Blume–Capel model on the hcp lattice, with J₁, J₁′, J₂, J₃, J₄ and D

The infinite hcp lattice consists of the integer points (x, y, z) with x − y ≡ 0 mod 3 for even z and x − y ≡ 1 mod 3 for odd z, with metric R² = x² + xy + y² + 2z². Each site has a spin S = 0 or ±1, and H = Σ J SᵢSⱼ + Σ D Sᵢ², counting each pair once, with couplings labelled by symmetry class.

class | R² | example | pairs per site
1 | 3 | (0,0,0) to (1,1,0), Δz = 0 | 3
1′ | 3 | (0,0,0) to (1,0,1), Δz = ±1 | 3
2 | 6 | (0,0,0) to (0,2,1) | 3
3 | 8 | (0,0,0) to (0,0,2) | 1
4 | 9 | (0,0,0) to (2,1,1), Δz = ±1 | 6

Bound the ground-state energy per site, E₀, for (J₁, J₁′, J₂, J₃, J₄, D) = (−20, −8, −8, 8, 7, 32), (6, −2, 2, −2, 2, 1) and (−5, −4, 2, 4, −5, 2).

With spatial averages Q = ⟨S²⟩ and C = ⟨SᵢSⱼ⟩, the energy per site is E = 3J₁C₁ + 3J₁′C₁′ + 3J₂C₂ + J₃C₃ + 6J₄C₄ + DQ. An inequality that holds in every state of a small cluster can be averaged over all the cluster's symmetry images. That makes it a linear constraint on these moments in any configuration, periodic or not. Below, a, b, c, … are the values on a cluster's sites, in order, and brackets give the classes of their pairs. Each step adds a constraint that the last optimum violates, and minimizes E again. The steps were picked from a wider search, with the final certificate known.

For (−20, −8, −8, 8, 7, 32), E = 32Q − 60C₁ − 24C₁′ − 24C₂ + 8C₃ + 42C₄. Term by term, E ≥ −158 at the moments (Q, C₁, C₁′, C₂, C₃, C₄) = (0, 1, 1, 1, −1, −1).
On the pair a (0,0,0), b (1,1,0) [in class 1], the integer N = b−a has ⟨N⟩ = 0 and ⟨N²⟩ = 2Q − 2C₁, so N(N−1) ≥ 0 gives L₁ = Q − C₁ ≥ 0. It was −1 at the last optimum; now linear programming gives E ≥ −126 at (1, 1, 1, 1, −1, −1).
On the triangle a (0,0,0), b (1,1,0), c (0,−1,1) [ab in class 1; ac in 1′; bc in 4], (3a−2b−c)(3a−2b−c−1) ≥ 0 gives L₂ = 7Q − 6C₁ − 3C₁′ + 2C₄ ≥ 0. It was −4; now E ≥ −94 at (1, 1, −1/3, 1, −1, −1).
On (0,0,0), (2,1,1), (0,2,1) [bc in 1; ac in 2; ab in 4], (a+b−2c)(a+b−2c−1) ≥ 0 gives L₃ = 3Q − 2C₁ − 2C₂ + C₄ ≥ 0. It was −2; now E ≥ −78 at (1, 1/3, 1, 2/3, −1, −1).
On the sites of L₂, (2a−b−c)(2a−b−c−1) ≥ 0 gives L₄ = 3Q − 2C₁ − 2C₁′ + C₄ ≥ 0. It was −2/3; now E ≥ −74 at (1, 2/3, 1/3, 1/3, −1, −1).
On the sites of L₃, ab − ac − bc ≥ −1 in all 3³ states, so L₅ = 1 − C₁ − C₂ + C₄ ≥ 0. It was −1; now E ≥ −50 at (1, 2/3, 1/3, −2/3, −1, −1).
On the sites of L₂, a² + b² − 2ab − ac + bc ≥ 0 in all 3³ states, so L₆ = 2Q − 2C₁ − C₁′ + C₄ ≥ 0. It was −2/3; now E ≥ −42 at (1, 1, 1, 1, −1, 1).
On (0,0,0), (0,2,1), (0,0,2) [ab, bc in 2; ac in 3], −ab + ac − bc ≥ −1 in all 3³ states, so L₇ = 1 − 2C₂ + C₃ ≥ 0. It was −2, but (1, 0, 1, 0, −1, −1) still reaches −42.
On the sites of L₂, −ab − ac + bc ≥ −1 in all 3³ states, so L₈ = 1 − C₁ − C₁′ + C₄ ≥ 0. It was −1; now E ≥ −36 at (1, 1, 0, 0, −1, 0).
The certificate is E + 36 = 18L₅ + 18L₆ + 3L₇ + 6L₈ + 4(1 − Q) + 5(1 + C₃), in which no term is negative. From above, a search of periodic cells suggests S = −1 where z ≡ 0, 1 mod 4; otherwise S = +1 (4-site cell). Per cell SᵢSⱼ sums to 12 over 12, 0 over 12, 0 over 12, −4 over 4 and 0 over 24 pairs, which matches the optimum, so E₀ = −36.
Relative to the ordering energy (a uniformly random configuration’s energy minus this one’s), 64/3 + 36 = 172/3, the gap went 213%, 157%, 101%, 73%, 66%, 24%, 10%, 10%, 0, and dropping one constraint reopens it to 31% (L₅), 8.4% (L₆), 10% (L₇) or 10% (L₈). For general couplings the multipliers are 3J₁′ + 6J₄ on L₅, −3J₁ − 6J₄ on L₆, (−3J₁′ − 3J₂ − 6J₄)/2 on L₇, 3J₁ − 3J₁′ + 6J₄ on L₈, −6J₁ − 12J₄ − D on (1 − Q) and (3J₁′ + 3J₂ + 2J₃ + 6J₄)/2 on (1 + C₃). Varying J₃ alone, the proof holds for J₃ ≥ 3. Below 3 the structure is beaten by S = +1 everywhere, with moments (1, 1, 1, 1, 1, 1).

For (6, −2, 2, −2, 2, 1), E = Q + 18C₁ − 6C₁′ + 6C₂ − 2C₃ + 12C₄. With L₁ to L₈, E ≥ −131/3 at (1/3, −1, 1, −1, 1, −1).
On (0,0,0), (0,0,2) [in class 3], (a−b)(a−b−1) ≥ 0 gives L₉ = Q − C₃ ≥ 0. It was −2/3; now E ≥ −43 at (1, −1, 1, −1, 1, −1).
On (0,0,0), (1,1,0), (1,0,1) [ab in 1; ac, bc in 1′], (a+b−2c)(a+b−2c−1) ≥ 0 gives L₁₀ = 3Q + C₁ − 4C₁′ ≥ 0. It was −2; now E ≥ −40 at (1, −1, 1/2, −1, 1, −1).
On (0,0,0), (−1,2,0), (2,1,1) [ab in 1; ac, bc in 4], ab + ac + bc ≥ −1 in all 3³ states, so L₁₁ = 1 + C₁ + 2C₄ ≥ 0. It was −2; now E ≥ −28 at (1, −1, 1/2, −1, 1, 0).
On (0,0,0), (1,1,0), (−1,2,0) [all pairs in class 1], ab + ac + bc ≥ −1 in all 3³ states, so L₁₂ = 1 + 3C₁ ≥ 0. It was −2; now E ≥ −21 at (1, −1/3, 2/3, −1, 1, −1/3).
On the sites of L₃, ab + ac + bc ≥ −1 in all 3³ states, so L₁₃ = 1 + C₁ + C₂ + C₄ ≥ 0. It was −2/3; now E ≥ −17 at (1, −1/3, 2/3, −1/3, 1, −1/3).
On the sites of L₁₀, ab − ac − bc ≥ −1 in all 3³ states, so L₁₄ = 1 + C₁ − 2C₁′ ≥ 0. It was −2/3; now E ≥ −15 at (1, −1/3, 1/3, −1/3, 1, −1/3).
The certificate is E + 15 = L₉ + 3L₁₁ + 2L₁₂ + 6L₁₃ + 3L₁₄ + (1 − C₃). Take S = −1 where y ≡ 0, 1 mod 4; otherwise S = +1 (8-site cell). Per cell SᵢSⱼ sums to −8 over 24, 8 over 24, −8 over 24, 8 over 8 and −16 over 48 pairs, which matches the optimum, so E₀ = −15.
Relative to the ordering energy, 2/3 + 15 = 47/3, the gap went 183%, 179%, 160%, 83%, 38%, 13%, 0, and dropping one constraint reopens it to 2.8% (L₉), 26% (L₁₁), 26% (L₁₂), 26% (L₁₃) or 13% (L₁₄). As C₂ = −1/3 − (1/2)L₁₁ − (1/6)L₁₂ + L₁₃, any configuration within ε of E₀ has −1/3 − (1/6)ε ≤ C₂ ≤ −1/3 + (1/6)ε.

For (−5, −4, 2, 4, −5, 2), E = 2Q − 15C₁ − 12C₁′ + 6C₂ + 4C₃ − 30C₄. With L₁ to L₁₄, E ≥ −65 at (1, 1, 1, −1, −1, 1).
On (0,0,0), (1,1,0), (0,2,1) [ab in 1; bc in 1′; ac in 2], (2b−a−c)(2b−a−c−1) ≥ 0 gives L₁₅ = 3Q − 2C₁ − 2C₁′ + C₂ ≥ 0. It was −2; now E ≥ −53 at (1, 1, 1/2, 0, −1, 1).
On (0,0,0), (2,1,1), (0,0,2) [ac in 3; ab, bc in 4], (a−2b+c)(a−2b+c−1) ≥ 0 gives L₁₆ = 3Q + C₃ − 4C₄ ≥ 0. It was −2; now E ≥ −45 at (1, 1, 1, 1, 1, 1).
The certificate is E + 45 = 6L₁₅ + 4L₁₆ + 28(1 − Q) + 3(1 − C₁) + 14(1 − C₄). Take S = +1 everywhere. Per cell SᵢSⱼ sums to 6 over 6, 6 over 6, 6 over 6, 2 over 2 and 12 over 12 pairs, which matches the optimum, so E₀ = −45.
Relative to the ordering energy, 4/3 + 45 = 139/3, the gap went 43%, 17%, 0, and dropping one constraint reopens it to 26% (L₁₅) or 17% (L₁₆). For general couplings the multipliers are (−3J₁′ − 6J₂)/4 on L₇, −3J₁′/2 on L₁₅, (3J₁′ + 6J₂ + 4J₃)/4 on L₁₆, (18J₂ + 12J₃ − 9J₁′ − 4D)/4 on (1 − Q), 3J₁′ − 3J₁ on (1 − C₁) and −3J₁′ − 6J₂ − 4J₃ − 6J₄ on (1 − C₄). Varying J₂ alone, the proof holds for −2/3 ≤ J₂ ≤ 2.

The searches whose results were kept took 0.1 s, with candidate clusters and inequalities already listed.